A one-dimensional cluster A₂BC with contact forces

The real line holds two bosons A of mass 1, one particle B of mass 2 and a fixed centre C. H = Σpᵢ²/2mᵢ + Σgᵢⱼδ(xᵢ − xⱼ) over six pairs (ħ = 1), where g(AA) = −1, g(AB) = −4, g(AC) = 0 and g(BC) = −1. Is A₂BC stable, and where is the bottom E of its spectrum?

Decimal bounds, including those on the margin of stability, are rounded outwards (lower ones down, upper ones up). Percentages come from the printed bounds.

A pair of reduced mass μ has the cusp exp(−κ|x|), with κ = −μg: κ(AA) = 1 × 1/2 = 1/2, κ(AB) = 4 × 2/3 = 8/3, κ(AC) = 0 × 1 = 0 and κ(BC) = 1 × 2 = 2. So A₂ is bound at −½ × 1/2 × 1 = −1/4, AB is bound at −½ × 8/3 × 4 = −16/3 and BC is bound at −½ × 2 × 1 = −1.

Share each particle's kinetic energy equally among its attractive pairs (two for A, three for B), which then have reduced masses μ(AA) = 1, μ(AB) = 3/2 and μ(BC) = 6. That gives E ≥ −Σμg²/2 = −55/2 = −27.5000.

Barta: E is at least the least Hψ/ψ of any positive ψ. The product ψ of the six cusps cancels every δ, and decays in each gap at the rate a = Σκ of the pairs spanning it. With vᵢ = −∂ᵢ ln ψ/mᵢ, the six orderings up to reflection have
ordering | a | v | Hψ/ψ = −Σ½mv² | probability
AABC | 19/6, 16/3, 2 | −19/6, −13/6, 5/3, 0 | −361/72 − 169/72 − 25/9 = −365/36 | 0.2714
AACB | 19/6, 16/3, 22/3 | −19/6, −13/6, 0, 11/3 | −361/72 − 169/72 − 121/9 = −749/36 | 0.0740
ABAC | 19/6, 31/6, 2 | −19/6, −1, 19/6, 0 | −361/72 − 1 − 361/72 = −397/36 | 0.2802
ABCA | 19/6, 31/6, 19/6 | −19/6, −1, 0, 19/6 | −361/72 − 1 − 361/72 = −397/36 | 0.1770
ACAB | 19/6, 31/6, 22/3 | −19/6, 0, −13/6, 11/3 | −361/72 − 169/72 − 121/9 = −749/36 | 0.0764
BAAC | 22/3, 31/6, 2 | −11/3, 13/6, 19/6, 0 | −121/9 − 169/72 − 361/72 = −749/36 | 0.1210
The least value, in AACB, ACAB and BAAC, proves E ≥ −749/36 ≥ −20.8056. The probabilities go as 1/Πa, and averaging with their unrounded values gives E ≤ −1129/84 ≤ −13.4404.

The v need not be a gradient. Squaring ∂ᵢ + mᵢvᵢ proves E ≥ −max Σ½mv² whenever the separation speeds of two neighbours, before and after their exchange, add up to at least −2g: 2 for AA, 8 for AB, 0 for AC and 2 for BC. The centre C keeps v = 0. The optimum rounds to this, with v reversed and negated in mirror images.
ordering | v | Σ½mv²
AABC | −4.09, −3.09, 1.04, 0 | 14.2197
AACB | −2.68, −1.68, 0, 3.04 | 14.244
ABAC | −4.24, −0.88, 2.99, 0 | 14.23325
ABCA | −4.18, −1, 0, 2.99 | 14.20625
ACAB | −2.45, 0, −1.68, 3.14 | 14.27205
BAAC | −3.19, 1.45, 2.45, 0 | 14.2286
In ABCA, for instance, AB has 3.18 + 4.82 = 8 with BACA, BC has 1 + 1 = 2 with ACBA and CA has 2.99 − 2.99 = 0 with ABAC. Hence E ≥ −14.27205.

For an upper bound, let the rate in a gap depend freely on the two groups that it separates: a = 3.6 for A–ABC, 6.7 for B–A₂C, 2.9 for C–A₂B, 5.9 for A₂–BC and 5.5 for AB–AC.
ordering | probability, rounded to sum to 1 | v | Σ½mv² | contacts Σga
AABC | 0.2267 | −3.6, −2.3, 1.5, 0 | 11.38 | −3.6 − 23.6 − 2.9 = −30.1
AACB | 0.0982 | −3.6, −2.3, 0, 3.35 | 20.35 | −3.6 − 6.7 = −10.3
ABAC | 0.2432 | −3.6, −0.95, 2.6, 0 | 10.76 | −14.4 − 22 = −36.4
ABCA | 0.1959 | −3.6, −0.95, 0, 3.6 | 13.86 | −14.4 − 5.5 = −19.9
ACAB | 0.1053 | −3.6, 0, −1.2, 3.35 | 18.42 | −26.8
BAAC | 0.1307 | −3.35, 1.2, 2.6, 0 | 15.32 | −26.8 − 5.5 = −32.3
The unrounded entries give E ≤ −13.7789, and sums of 3, 8 and 24 such functions, with identical particles told apart and then symmetrized, give −13.8601, −13.9292 and −13.9616 (1.3 s).

Against E ≤ −13.9616, relative gaps are 97% for shared kinetic energy, 49% for Barta and 1.9% for the unrounded v, whose bound is −14.2317 (10 ms). Uncertified, the optimum's multipliers (and the trial state) give probability 0.206 (0.218) to ABCA, 0.205 (0.215) to ABAC and 0.171 (0.201) to AABC, the trial state's three likeliest orderings, while ⟨δ⟩ is 1.76 (1.82) for AA, 2.96 (2.93) for AB, 1.58 (1.70) for AC and 3.02 (2.63) for BC.

The same bound on the fragments gives thresholds of at least −12.5429 for C + A₂B, at least −6.7027 for A + ABC, −16/3 for AB + AC, −5/4 for A₂ + BC and at least −0.2501 for B + A₂C. So A₂BC is stable, by at least 1.4187, or about 10% of |E|.